Hydrogen in a spherical cavity with a harmonic potential: Temple and Lehmann bounds

In atomic units, H = −½∇² − 1/r + 0.005r² acts in the 3D continuum region r < 6, with ψ = 0 at r = 6. Enclose E, the lowest level with ℓ = 3. Levels are counted within that sector.

Bounds, including intermediate ones, are rounded outwards (lower ones down, upper ones up). Gaps and percentages come from the printed numbers.

If E < ρ ≤ E₂, the second level, then (H − E)(H − ρ) ≥ 0. That gives Temple's E ≥ ⟨H⟩ − variance/(ρ − ⟨H⟩) whenever ⟨H⟩ < ρ. The term 0.005r² is at least 0. Removing the wall at r = 6 lowers every level, to the Coulomb level n = 3 + 2 = 5, so E₂ ≥ −1²/(2·5²) = −0.02000. A share 0.14 of the kinetic energy holds −1/r above its level n = 4, −0.03125/0.14. The other 0.86 sees the empty cavity, whose second level exceeds 1.507, so E₂ ≥ 0.86·1.507 − 0.03125/0.14 ≥ 1.072. The tangent 1/r ≤ (13/8)/r² + 2/13 turns the empty cavity's Bessel order 7/2 into 3. That function's second positive zero exceeds 9.761, so E₂ ≥ 9.761²/72 − 2/13 ≥ 1.169. Rounding down, take ρ = 1.16.

Put r = 6x and write the radial function as r³ f(x). On 0 < x < 1,
  Hf = [−25x f″ − 200f′ − (300 − 324x³)f]/(1800x).
The measure is x⁸ dx, and f needs f(1) = 0. The first three basis functions are
  f₁ = 1 − x,  Hf₁ = −(1/18)/x + 1/6 + (9/50)x² − (9/50)x³
  f₂ = x − x²,  Hf₂ = −(1/9)/x + 1/12 + (1/6)x + (9/50)x³ − (9/50)x⁴
  f₃ = x² − x³,  Hf₃ = −1/4 + (1/4)x + (1/6)x² + (9/50)x⁴ − (9/50)x⁵
i, j | ⟨fᵢ, fⱼ⟩ | ⟨fᵢ, Hfⱼ⟩ | ⟨Hfᵢ, Hfⱼ⟩
1, 1 | 1/495 | 5977/4633200 | 873929/579150000
1, 2 | 1/660 | 17233/16216200 | ≈0.00154045847
2, 2 | 1/858 | 9299/10135125 | ≈0.00164309259
1, 3 | 1/858 | 2671/3003000 | ≈0.00155826744
2, 3 | 1/1092 | 28711/36036000 | ≈0.00171307558
3, 3 | 1/1365 | 24253/34034000 | ≈0.00182691308

Alone, f₁ has ⟨H⟩ = 5977/9360 ≈ 0.639 and variance 0.3392. Subtracting 0.3392/0.521 ≈ 0.651 gives E ≥ −0.012.
The 2×2 secular equation ε² − 2.32348ε + 0.922043 ≈ 0 has roots 0.50784 and 1.8157 (rounded up), so E ≤ 0.50784. Lehmann's vector, which maximizes the Temple bound, is near
  f = 6f₁ − 5f₂ = 6 − 11x + 5x²,
  Hf = (2/9)/x + 7/12 − (5/6)x + (27/25)x² − (99/50)x³ + (9/10)x⁴,
with ⟨H⟩ = 45541/88830 ≈ 0.51268 and variance 0.008555. Subtracting 0.008555/0.6473 ≈ 0.01322 gives E ≥ 0.4994.
The 3×3 secular equation ε³ − 5.54282ε² + 7.35001ε − 2.42404 ≈ 0 has roots 0.50384, 1.2799 and 3.7592 (rounded up), so E ≤ 0.50384. Lehmann's vector is near
  f = 12f₁ − 18f₂ + 7f₃ = 12 − 30x + 25x² − 7x³,
  Hf = (4/3)/x − 5/4 − (5/4)x + (499/150)x² − (27/5)x³ + (9/2)x⁴ − (63/50)x⁵,
with ⟨H⟩ = 460487/913920 ≈ 0.503859 and variance 2.071e-4. Subtracting 2.071e-4/0.6561 ≈ 0.000316 gives E ≥ 0.503543.

More polynomials close the gap, which is given relative to Δ = E₂ − E ≈ 0.761:
functions | Ritz upper | Temple with Ritz's vector | Lehmann lower | gap/Δ | seconds
1 | 0.64 | −0.02 | −0.02 | 0.87 | 0.001
2 | 0.5079 | 0.4687 | 0.4998 | 0.011 | 0.002
3 | 0.50384 | 0.50342 | 0.50354 | 3.9e-4 | 0.003
4 | 0.50377 | 0.50336 | 0.50363 | 1.8e-4 | 0.004
6 | 0.50374925 | 0.50374837 | 0.50374891 | 4.5e-7 | 0.007
8 | 0.50374922720 | 0.50374922650 | 0.50374922692 | 3.7e-10 | 0.01

The lower bound that each floor gives, with three functions (the last is min Hψ/ψ for a polynomial with one node):
floor | ρ | Lehmann
free atom | −0.02 | no bound
shared kinetic energy | 1.072 | 0.503503
inverse-square tangent | 1.169 | 0.503553
local energy | 1.264 | 0.503592
At ρ = 1.16, raising the lower bound from 0.50354 to 0.50374922692 closes 70% of the 3-function gap.

Local-energy bounds on the lowest level at four values of ℓ:
ℓ | lower | upper
0 | −0.48533 | −0.48532
1 | −0.00492 | −0.00491
2 | 0.25054 | 0.25055
3 | 0.50374 | 0.50375
So E lies above the lowest levels of ℓ = 0, 1 and 2.